Stark shift of singlet HGeI at 15 kV/cm

Treat singlet HGeI as a rigid rotor with principal axes a, b and c, ignoring nuclear spin. Its calculated dipole (B3LYP/def2-TZVPPD) is 1.6 D along the a axis and 0.08 D along the b axis. With no angular momentum about the field, a state is a function of the field's direction n = (x, y, z) in the frame (a, b, c). In GHz, with its rounded rotational constants, a coupling of 0.5034 per D·kV/cm and L = −i n×∇ on the unit sphere,

H = 199 L_x² + 1.614 L_y² + 1.601 L_z² − 12.1x − 0.6y.

Bound its lowest eigenvalue E, and how well 15 kV/cm orients the dipole. All claims are about this model, not about experiment.

Bounds, including derived ones and any figure marked "at least", are rounded outwards (lower ones down, upper ones up), and the field term's minimum is rounded down. Gaps and percentages come from the printed bounds.

The field term alone gives E ≥ −12.1149. To use the kinetic energy, take Barta's bound E ≥ min Hψ/ψ with ψ = exp(k·n). The linear part of this local energy is (3.215k_x − 12.1)x + (200.601k_y − 0.6)y, when k_z = 0, and the rest is −199(n×k)_x² − 1.614(n×k)_y² − 1.601(n×k)_z². Cancelling the linear part, with k ≈ (3.76, 0.00299, 0), proves E ≥ −22.9, worse than before. The better choice k = (1.67, 0.003, 0) has

Hψ/ψ ≈ −6.731x + 0.0018y − 1×10⁻⁵ x² + 0.016xy − 4.465y² − 4.5031z².

Add 4.504(x² + y² + z² − 1), which is zero, and complete the squares:

4.504(x + 0.001781y − 0.7472)² + 0.03896(y + 0.177)² + 0.0009244z² − 7.02.

Done in exact fractions, this gives E ≥ −7.020.

From above, k = (1.9, 0, 0) has |⟨n⟩| = coth 2|k| − 1/(2|k|) = 0.737844, with |k| = 1.90000, and energy (0.737844/1.90000)(1.6075·1.9² + 100.3005·0² − 12.1·1.9 − 0.6·0). Hence E ≤ −6.674.

For a convergent ladder, keep the spherical harmonics up to J, and within the rest replace the field term by its minimum, about −12.1149. That lowers H and leaves only shell J + 1 coupled; higher shells lie above 1.601(J + 2)(J + 3) − 12.1149. At J = 0 the coupled levels solve E = −12.1²/[3(−8.90 − E)] − 0.6²/[3(188.49 − E)], the rest of shell 1 lies at 188.50, and the bound is the least of all these.

J | lower | Ritz (upper) | gap/|E| | time
0 | −13 | 0 | 194% | 5 ms
1 | −8.7 | −5.5 | 48% | 7 ms
2 | −6.81 | −6.59 | 3.3% | 8 ms
3 | −6.7024 | −6.6959 | 0.097% | 8 ms
4 | −6.70037 | −6.70026 | 0.0016% | 8 ms
5 | −6.7003399 | −6.7003389 | 1.5×10⁻⁵% | 10 ms
6 | −6.7003398 | −6.7003397 | 1.5×10⁻⁶% | 10 ms

So the exponentials miss E by 4.8% from below and 0.39% from above, and the ladder passes them at J = 2 and J = 3. Second-order perturbation theory, −(12.1²/3.215 + 0.6²/200.601)/3 = −15.18, is too low by at least 8.4. Harmonic libration about the field, with quanta 6.228 and 7.130, gives half their sum less 12.1149, or −5.436, too high by at least 1.2. Taken alone, the dipole along a gives [−6.7000, −6.6999] and the dipole along b gives [−0.00059822, −0.00059820]; their sum is too low by at least 0.00015.

E is concave in the field, and its slope against the relative field is −√(12.1² + 0.6²)⟨cos⟩, for the angle between dipole and field. At 14.85 and 15.15 kV/cm it is at least −6.61083 and −6.79002, against at most −6.70033 midway. So (−6.61083 + 6.70033)/0.01 ≤ √(12.1² + 0.6²)⟨cos⟩ ≤ (−6.70033 + 6.79002)/0.01, and for singlet HGeI ⟨cos⟩ lies in [0.7387, 0.7404]. The last Ritz state has ⟨n⟩ = (0.74, 0.001, 0), uncertified, for a dipole along (0.999, 0.05, 0). The next eigenvalue of this H, 3.215 above E without a field, lies in [3.798096, 3.798098] by the last row's matrices, which is 10.4984 to 10.4985 above it.

Gaps and ratios use the printed bounds unless stated. Intermediate decimals and uncertified values are each rounded from full precision. The comparisons with E use the table's best bounds, which are tighter than the worked exponentials'.